The spin of six strongly repelling electrons on a seven-site cluster with 14 bonds

The seven sites have one orbital each, and the 14 bonds are 1–2–…–7, 1–6, 1–7, 2–4, 2–6, 3–6, 3–7, 4–7 and 5–7. The Hamiltonian is H = −t Σ hᵢⱼ + U Σ nᵢ↑nᵢ↓, where hᵢⱼ = Σσ (c†ᵢσ cⱼσ + h.c.) hops along a bond. Here t = 1, so energies are in units of t.

This finite Hubbard model holds six electrons, and E(S) is its lowest energy with total spin S. Which spin does the ground state have at large U, and from which U on can that be proved?

Each U that suffices for the proof is rounded up, as are bounds marked ≤. Ratios come from the printed numbers.

The one-electron levels are −4.1045, −0.8019, −0.5069, 0.4434, 0.5550, 2.1679 and 2.2470. The fully polarized state fills the lowest six, for an energy of −2.2470 at any U. There is one hole, and the product of the matrix elements −t is negative around the loop through sites 1, 2 and 6, so Nagaoka's sign condition fails. Let T be the hopping, P project on states with no doubly occupied site, and Q = 1 − P. At U = ∞ only PTP is left.

S | multiplets in P | in Q | lowest of T | lowest of PTP
0 | 35 | 455 | −10.8266 | −3.2695
1 | 63 | 525 | −9.8763 | −3.1512
2 | 35 | 105 | −8.5194 | −3.0832
3 | 7 | 0 | −2.2470 | −2.2470

The singlet wins at U = ∞, and since that state feels no repulsion, its energy E* ≈ −3.2695 is an upper bound at every U. For another spin, let γ be the height of PTP above E*, and κ the depth of T below E*, so that Q(H − E*)Q ≥ U − κ. With B = QTP, the Schur complement shows that this spin lies above E* once U > κ + ‖B(PTP − E*)⁻¹B†‖, and more crudely once U > κ + ‖B‖²/γ. For S = 1 the crude value is about 6.6068 + 25.35/0.1183. Keeping all of QHQ gives the exact U at which the spin passes E*. Each value is rounded up and verified (0.5 s in all), and covers every larger U. S = 3 has no states in Q, and stays above E*.

S | κ | γ | ‖B‖² | U that suffices: crude | with the resolvent | with all of QHQ
1 | 6.6068 | 0.1183 | 25.35 | 221 | 211 | 203
2 | 5.2499 | 0.1863 | 18.00 | 102 | 101 | 94.3

So the ground state is a singlet for every U ≥ 203. The crude test asks for 1.09 times that, and the resolvent for 1.04 times. The singlet's own energy is lower at finite U, and an upper bound found at one U holds for all smaller U. Using it in place of E* extends the proof a step at a time.

from U | E(0) ≤ | first other spin to reach it | proved down to U
203 | −3.3964 | 1 | 97.3
97.3 | −3.5333 | 1 | 62.1
62.1 | −3.6807 | 1 | 44.4
44.4 | −3.8409 | 1 | 33.8
33.8 | −4.0138 | 1 | 26.7
26.7 | −4.2018 | 1 | 21.6
21.6 | −4.4066 | 1 | 17.8
17.8 | −4.6267 | 1 | 14.9

Together these prove S = 0 for all U ≥ 14.9, where we stop. Uncertified values of E(S) − E*, for the spins that depend on U, are:

U | S = 0 | S = 1 | S = 2
10 | −2.216 | −1.928 | −1.444
20 | −1.221 | −1.009 | −0.669
50 | −0.509 | −0.353 | −0.163
100 | −0.257 | −0.120 | 0.011
200 | −0.129 | −0.002 | 0.098
500 | −0.052 | 0.070 | 0.151
1000 | −0.026 | 0.094 | 0.169

Other electron numbers N < 7 go the same way. Near ties at U = ∞ are left undecided.

N | E* | other S | κ | γ | ‖B‖² | U with the resolvent | with all of QHQ
2 | −6.8250 (S = 0) | 1 | −1.9186 | 1.9186 | 0.00 | 0 | 0
3 | −6.8275 (S = 1/2) | 3/2 | −1.4142 | 1.4142 | 0.00 | 0 | 0
4 | −6.2899 (S = 1) | 0 | 3.5229 | 0.1424 | 23.69 | 141 | 133
4 | the same | 2 | −1.3200 | 1.3200 | 0.00 | 0 | 0
5 | −4.902 (S = 1/2 or 3/2, within 0.01) | – | – | – | – | – | –